Cluster expansion of a lattice gas on the hcp lattice: how to share the energy among clusters

The infinite hcp lattice consists of the integer points (x, y, z) with x − y ≡ 0 mod 3 for even z and x − y ≡ 1 mod 3 for odd z, with metric R² = x² + xy + y² + 2z². Each site has an occupation n = 0 or 1, and H = Σ V nᵢnⱼ + Σ W nᵢnⱼnₖ + Σ Y nᵢnⱼnₖnₗ − Σ μ nᵢ, counting each pair once, with couplings labelled by symmetry class. W acts on every image of the equilateral triangle (0,0,0), (1,1,0), (−1,2,0) (1 per site). Y acts on every image of the regular tetrahedron (2,−1,0), (0,0,0), (1,1,0), (1,0,1) (2 per site).

class | R² | example | pairs per site
1 | 3 | (0,0,0) to (1,1,0), Δz = 0 | 3
1′ | 3 | (0,0,0) to (1,0,1), Δz = ±1 | 3
4 | 9 | (0,0,0) to (2,1,1), Δz = ±1 | 6

Bound the ground-state energy per site, E₀, for (V₁, V₁′, V₄, W, Y, μ) = (5, 1, −2, 2, 2, 25), (5, 3, 5, 2, −1, 70) and (5, 1, −1, −1, 2, 17).

With spatial averages θ = ⟨n⟩, P = ⟨nᵢnⱼ⟩, T = ⟨nᵢnⱼnₖ⟩ and U = ⟨nᵢnⱼnₖnₗ⟩, the energy per site is E = 3V₁P₁ + 3V₁′P₁′ + 6V₄P₄ + WT + 2YU − μθ. If a cluster's energy ε averages to E over its symmetry images, then E₀ ≥ min ε. Equal shares divide each coefficient by the number of such terms in the cluster. Optimized shares, from a linear program, move weight between terms that are congruent under the lattice's symmetries. Consistent marginals also allow differences of congruent products that are not in H, which average to zero too. Every bound is checked exactly on all states. The clusters need not be nested, and a site's letter also stands for its value.

sites | cluster | terms in θ, P₁, P₁′, P₄, T, U | states up to symmetry
7 | a (0,0,0), b (1,1,0), c (−1,2,0), d (0,3,0), e (1,0,1), f (−1,1,1), g (0,2,1) | 7, 8, 7, 2, 2, 1 | 80
9 | a (2,−1,0), b (0,0,0), c (−2,1,0), d (1,1,0), e (−1,2,0), f (0,3,0), g (1,0,1), k (−1,1,1), l (0,2,1) | 9, 12, 9, 6, 2, 3 | 120
13 | a (1,0,−1), b (2,1,−1), c (0,2,−1), d (2,−1,0), e (0,0,0), f (3,0,0), g (1,1,0), k (−1,2,0), l (2,2,0), m (0,3,0), o (1,0,1), p (2,1,1), r (0,2,1) | 13, 18, 18, 12, 3, 8 | 872

For (5, 1, −2, 2, 2, 25), take vacancies only where y + 2z ≡ 0 mod 4 (8-site cell, space group Pmmn). Its moments (θ, P₁, P₁′, P₄, T, U) are (3/4, 1/2, 1/2, 7/12, 1/4, 0), so E₀ ≤ −65/4. The table gives a lowest state of each cluster under equal shares, and its lower bounds. Gaps, in brackets, are relative to the ordering energy (a uniformly random configuration’s energy minus this one’s), −21/2 + 65/4 = 23/4. An entry “same” repeats the bound to its left.

sites | lowest state | equal | optimized | marginals
7 | 1001110 | −1319/56 (127%) | −67/4 (8.7%) | −49/3 (1.4%)
9 | 101001111 | −275/12 (116%) | −49/3 (1.4%) | same
13 | 1111110111111 | −300/13 (119%) | −67/4 (8.7%) | same

So −49/3 ≤ E₀ ≤ −65/4. On 7 sites equal shares pick 1001110, which, averaged over the cluster's symmetries, gives ⟨d⟩ = 1 but ⟨g⟩ = 0, although these are congruent. On 7 sites optimized shares still allow 0111110 (1/4), 1011101 (1/4), 1011111 (1/4) and 1110011 (1/4), which give ⟨abefg⟩ = 1/8 but ⟨bcefg⟩ = 0.

For (5, 3, 5, 2, −1, 70), take particles only where z ≡ 0 mod 2 (2-site cell, space group P-6m2). Its moments are (1/2, 1/2, 0, 0, 1/2, 0), so E₀ ≤ −53/2. Gaps, in brackets, are relative to the ordering energy, −171/8 + 53/2 = 41/8.

sites | lowest state | equal | optimized | marginals
7 | 1110111 | −1093/28 (245%) | −355/13 (16%) | −571/21 (13%)
9 | 111111000 | −413/12 (154%) | −571/21 (13%) | same
13 | 1110001000111 | −785/26 (72%) | −355/13 (16%) | −27 (9.8%)

So −27 ≤ E₀ ≤ −53/2.

For (5, 1, −1, −1, 2, 17), take vacancies only where x ≡ 0 mod 3 (6-site cell, space group Cmcm). Its moments are (2/3, 1/3, 4/9, 4/9, 0, 0), so E₀ ≤ −23/3. Gaps, in brackets, are relative to the ordering energy, −43/8 + 23/3 = 55/24.

sites | lowest state | equal | optimized | marginals
7 | 1001110 | −727/56 (232%) | −39/5 (5.8%) | −70/9 (4.8%)
9 | 101001111 | −157/12 (236%) | −70/9 (4.8%) | same
13 | 0111110101011 | −127/13 (92%) | −39/5 (5.8%) | −31/4 (3.6%)

So −31/4 ≤ E₀ ≤ −23/3.

The linear programs for the two largest clusters took 0.06 s on 9 sites and 0.3 s on 13 sites.